Nine strictly correlated electrons in a Gaussian cloud with a dome-shaped core

In continuous three-dimensional space, nine electrons have a density ρ that is the sum of a part ∝ √(1 − r²/4) for r < 2, holding 3, and a part ∝ exp(−r²/25), holding 6. Pairs at distance d repel with w = 1/d. V is the least mean repulsion of any plan, a joint distribution of the 9 positions with density ρ.

Bounds on V are rounded outwards (lower ones down, upper ones up), and percentages come from the printed numbers unless stated otherwise. Each ⟨1/r⟩_k is rounded up.

A simple plan puts electron k in the k-th concentric shell of unit charge, in a random direction. By Newton's theorem it sees the inner ones as central charges, so V ≤ Σ(k − 1)⟨1/r⟩_k ≤ 1·0.732 + 2·0.589 + 3·0.413 + 4·0.260 + 5·0.204 + 6·0.169 + 7·0.140 + 8·0.108 ≤ 8.07.

Upper bounds. The mean number N(r) within r is 1, 2, … at r = 1.19, 1.55, 1.87, 3.29, 4.43, 5.44, 6.52, 7.96. Cut ρ into 1800 thin shells of equal weight, deal them into 200 equally likely configurations, optimize each one's angles and rotate it at random. Placing electrons at N(r) = t, 1 + t, 2 + t, … for 0 < t < 1 gives V ≤ 6.8019, the zigzag t, 2 − t, 2 + t, 4 − t, 4 + t, … gives 6.7586, and annealing the deal gives 6.7541 (6 s).

Lower bounds. Suppose w ≥ g = u(r) + u(r′) + Σ_{l≤L} K_l(r, r′) P_l(cos θ) at all radii and mutual angles θ, where each kernel K_l is positive semidefinite. Summed over all pairs and self-pairs, its term is a sum of squared multipole moments, which average at least those of ρ (zero for l > 0). So V ≥ 8∫ρu + ½∬ρρK₀ − ½Σ∫ρK_l(r, r). A semidefinite program finds g in 18 radial splines, and interval arithmetic checks it everywhere, lowering it slightly where needed. Gaps to the best plan are relative to its repulsion:
L | unknowns | V ≥ | gap | time | g at r = r′ = 3.9
0 | 171 | 5.4890 | 19% | 5 s | 0.128
1 | 342 | 6.6490 | 1.6% | 6 s | 0.178 + 0.063 cos θ
2 | 513 | 6.7348 | 0.29% | 7 s | 0.193 + 0.088 cos θ + 0.023 P₂
3 | 684 | 6.7374 | 0.25% | 8 s | 0.195 + 0.092 cos θ + 0.028 P₂ + 0.003 P₃
4 | 855 | no gain | 0.25% | 13 s | 0.195 + 0.093 cos θ + 0.028 P₂ + 0.003 P₃
Terms of g under 0.0005 in size are left out.

So 6.7374 ≤ V ≤ 6.7541. What follows is uncertified. In the best plan, multipole fluctuations account for 4% of the unrounded gap (l = 0), 4% (l = 1), 8% (l = 2) and 6% (l = 3). The rest is any other l, w − g on the plan's pairs, and discretization.

The bound's derivative approximates the Kantorovich potential v = δV/δρ; a trap −v would balance the repulsion. The last three columns are averages over the best plan, for an electron at r and for the count within r:
r | N(r) | ρ | v − v(10) | r² × outward force | distance to nearest neighbour | count's variance
0.68 | 0.20 | 0.15 | 1.93 | 0.16 | 2.1 | 0.16
0.99 | 0.60 | 0.14 | 1.82 | 0.40 | 2.0 | 0.24
1.4 | 1.56 | 0.12 | 1.64 | 0.85 | 2.2 | 0.36
1.7 | 2.49 | 0.088 | 1.51 | 1.24 | 2.2 | 0.64
2 | 3.26 | 0.0073 | 1.37 | 1.64 | 2.2 | 0.27
3.4 | 4.08 | 0.0054 | 0.914 | 3.18 | 3.5 | 0.08
4.4 | 4.97 | 0.0040 | 0.672 | 4.14 | 3.9 | 0.51
5.2 | 5.76 | 0.0029 | 0.519 | 4.69 | 4.7 | 0.31
6.1 | 6.63 | 0.0019 | 0.379 | 5.20 | 5.4 | 0.56
7.2 | 7.52 | 0.0011 | 0.242 | 5.75 | 6.4 | 0.39
8.8 | 8.39 | 0.00039 | 0.0888 | 6.35 | 7.3 | 0.24
10 | 8.72 | 0.00016 | 0 | 6.66 | 8.4 | 0.20

How closely the rounded series for g follow w at r = r′ = 3.9 (rounded and not yet lowered, they can slightly exceed it):
θ | w | L = 1 | L = 2 | L = 4
15° | 0.982 | 0.239 | 0.299 | 0.312
30° | 0.495 | 0.233 | 0.284 | 0.294
45° | 0.335 | 0.223 | 0.261 | 0.267
60° | 0.256 | 0.210 | 0.234 | 0.237
75° | 0.211 | 0.194 | 0.207 | 0.207
90° | 0.181 | 0.178 | 0.182 | 0.181
105° | 0.162 | 0.162 | 0.161 | 0.161
120° | 0.148 | 0.147 | 0.146 | 0.146
150° | 0.133 | 0.123 | 0.131 | 0.131
180° | 0.128 | 0.115 | 0.128 | 0.127

Each program's dual is a relaxed pair distribution. In any plan 9 + 2⟨Σ_{i<j} P_l(cos θ)⟩ is a mean square, but these distributions need to keep it nonnegative only for l ≤ L:
l | L = 1 | L = 2 | L = 4 | plan
1 | 0.1 | 0.1 | 0.1 | 0.1
2 | −21 | 1.2 | 1.1 | 1.6
3 | 19 | −6 | 2.0 | 4
4 | 26 | 29 | 26 | 27
5 | −0.9 | −4 | −1.0 | 2.1
6 | 1.3 | 20 | 16 | 12

Some of the plan's configurations, as radii and angles from the outermost, with their repulsion before rounding:
9.2 at 0°, 7.7 at 95°, 6.6 at 144°, 4.2 at 110°, 3.9 at 75°, 2.3 at 73°, 1.8 at 41°, 1.8 at 141°, 0.54 at 100°: repulsion 6.75
10 at 0°, 7.4 at 91°, 5.8 at 171°, 4.4 at 83°, 4.4 at 83°, 1.8 at 107°, 1.8 at 108°, 1.7 at 8°, 0.78 at 112°: repulsion 6.77
11 at 0°, 6.8 at 89°, 5.0 at 176°, 4.9 at 85°, 4.9 at 85°, 1.8 at 1°, 1.6 at 103°, 1.6 at 103°, 0.93 at 111°: repulsion 6.76
8.8 at 0°, 6.8 at 89°, 6.2 at 88°, 5.0 at 176°, 3.5 at 92°, 3.1 at 86°, 1.5 at 5°, 1.2 at 111°, 1.0 at 119°: repulsion 6.76
8.4 at 0°, 6.7 at 86°, 6.2 at 86°, 5.1 at 141°, 4.6 at 119°, 1.9 at 60°, 1.7 at 40°, 1.3 at 116°, 1.1 at 121°: repulsion 6.80